A lower bound worked in full for BS₂⁻ with S1–B–S2 at 120°, (4e, 3o)

The model geometry is linear, with these bond lengths in Å: each B–S 1.68. From there the angle S1–B–S2 is set to 120°. H is the Coulomb Hamiltonian of 4 electrons in the 3 natural orbitals of a ¹A₁ CASSCF/cc-pVDZ solution, with 17 inner orbitals (8 a₁, 1 a₂, 1 b₁, 7 b₂) kept full.

Orbitals (C2v labels; main atomic weights):
1 (b₁): π(B–S); S 3p 69%, B 2p 31%
2 (a₂): nonbonding π; S 3p 99%
3 (b₁): π*(B–S); B 2p 63%, S 3p 30%

With E_pq = Σ_σ a†_pσ a_qσ, and leaving out the constant energy of the nuclei and inner orbitals, H = Σ h_pq E_pq + ½ Σ (pq|rs)(E_pq E_rs − δ_qr E_ps). The integrals below, rounded to whole millihartrees (mEh), define this finite model, whose lower bounds say nothing about the continuum. Those not related to them by permutation symmetry are zero.
h₁₁ = −1033, h₂₂ = −932, h₃₃ = −712, h₁₃ = −19
(11|11) = 318, (22|22) = 316, (33|33) = 345, (11|22) = 305, (11|33) = 319, (22|33) = 295
(12|12) = 109, (13|13) = 61, (23|23) = 57
(11|13) = 11, (12|23) = −69, (13|22) = −27, (13|33) = 29

Enclose its lowest singlet energy E by a trial state and a certificate short enough to check.

Energy bounds are rounded outwards (lower ones down, upper ones up), and floors on eigenvalues are rounded down. Gaps come from the printed energies.

The determinant Φ with occupations |220⟩ has E₀ = 2h₁₁ + 2h₂₂ + (11|11) + (22|22) + 4(11|22) − 2(12|12) = −2294. These orthogonal functions have its spin:
E₃₂²Φ/2, with coupling to Φ (23|23) = 57, lies −2h₂₂ + 2h₃₃ − (22|22) + (33|33) − 4(11|22) + 4(11|33) + 2(12|12) − 2(13|13) = 621 above it
E₃₁²Φ/2, with coupling to Φ (13|13) = 61, lies −2h₁₁ + 2h₃₃ − (11|11) + (33|33) − 4(11|22) + 4(22|33) + 2(12|12) − 2(23|23) = 733 above it
On Φ and these, H − E₀ has the lower triangle [0; 57, 621; 61, 109, 733]. The coefficients 1, −0.08, −0.07 give E ≤ −2294 − 8.8731/1.0113 ≤ −2302.77. Full CI, which is numerically exact, gives E ≤ −2302.776, so the correlation energy E₀ − E is 8.776 mEh.

On 4 electrons, H is a sum over pairs of K = (h + h′)/3 + v, where h and h′ act on the pair's two electrons and v is their repulsion. A singlet has on average 3 singlet and 3 triplet pairs. Each costs at least K's lowest eigenvalue for its spin (the D condition). The normalized pair 11 has 2×(−1033)/3 + 318 = −370.7, and 12 has (−1033 − 932)/3 + 305 ± 109. Here are K's blocks, as rounded lower triangles, each with a floor on its eigenvalues that was proved by exact elimination.
Singlet 11, 13, 22, 33: [−370.7; 6.6, −201.7; 109.0, −97.6, −305.3; 61.0, 32.1, 57.0, −129.7] ≥ −468.4
Singlet 12, 23: [−241.0; −102.3, −196.0] ≥ −323.3
Triplet 12, 23: [−459.0; −35.7, −310.0] ≥ −467.2
Triplet 13: at least −323.7
So E ≥ −3×468.4 − 3×467.2 = −2806.8, a gap of 5743% of the correlation energy.

Holes give the Q condition. The full shell has the Fock elements F₁₁ = −1033 + 318 + 2×305 − 109 + 2×319 − 61 = 363, F₂₂ = −932 + 316 + 2×305 − 109 + 2×295 − 57 = 418, F₃₃ = −712 + 345 + 2×319 − 61 + 2×295 − 57 = 743 and F₁₃ = 36, and the energy tr(h + F) = −1153. Its 2 holes have −F for h and the same repulsion, and form one singlet pair.
Singlet 11, 13, 22, 33: [−408.00; −35.36, −726.00; 109.00, −97.58, −520.00; 61.00, −9.90, 57.00, −1141.00] ≥ −1149.78
Singlet 12, 23: [−367.00; −132.00, −809.00] ≥ −845.42
So E ≥ −1153 − 1149.78 = −2302.78, which is exact but for rounding, since any state of one pair is allowed.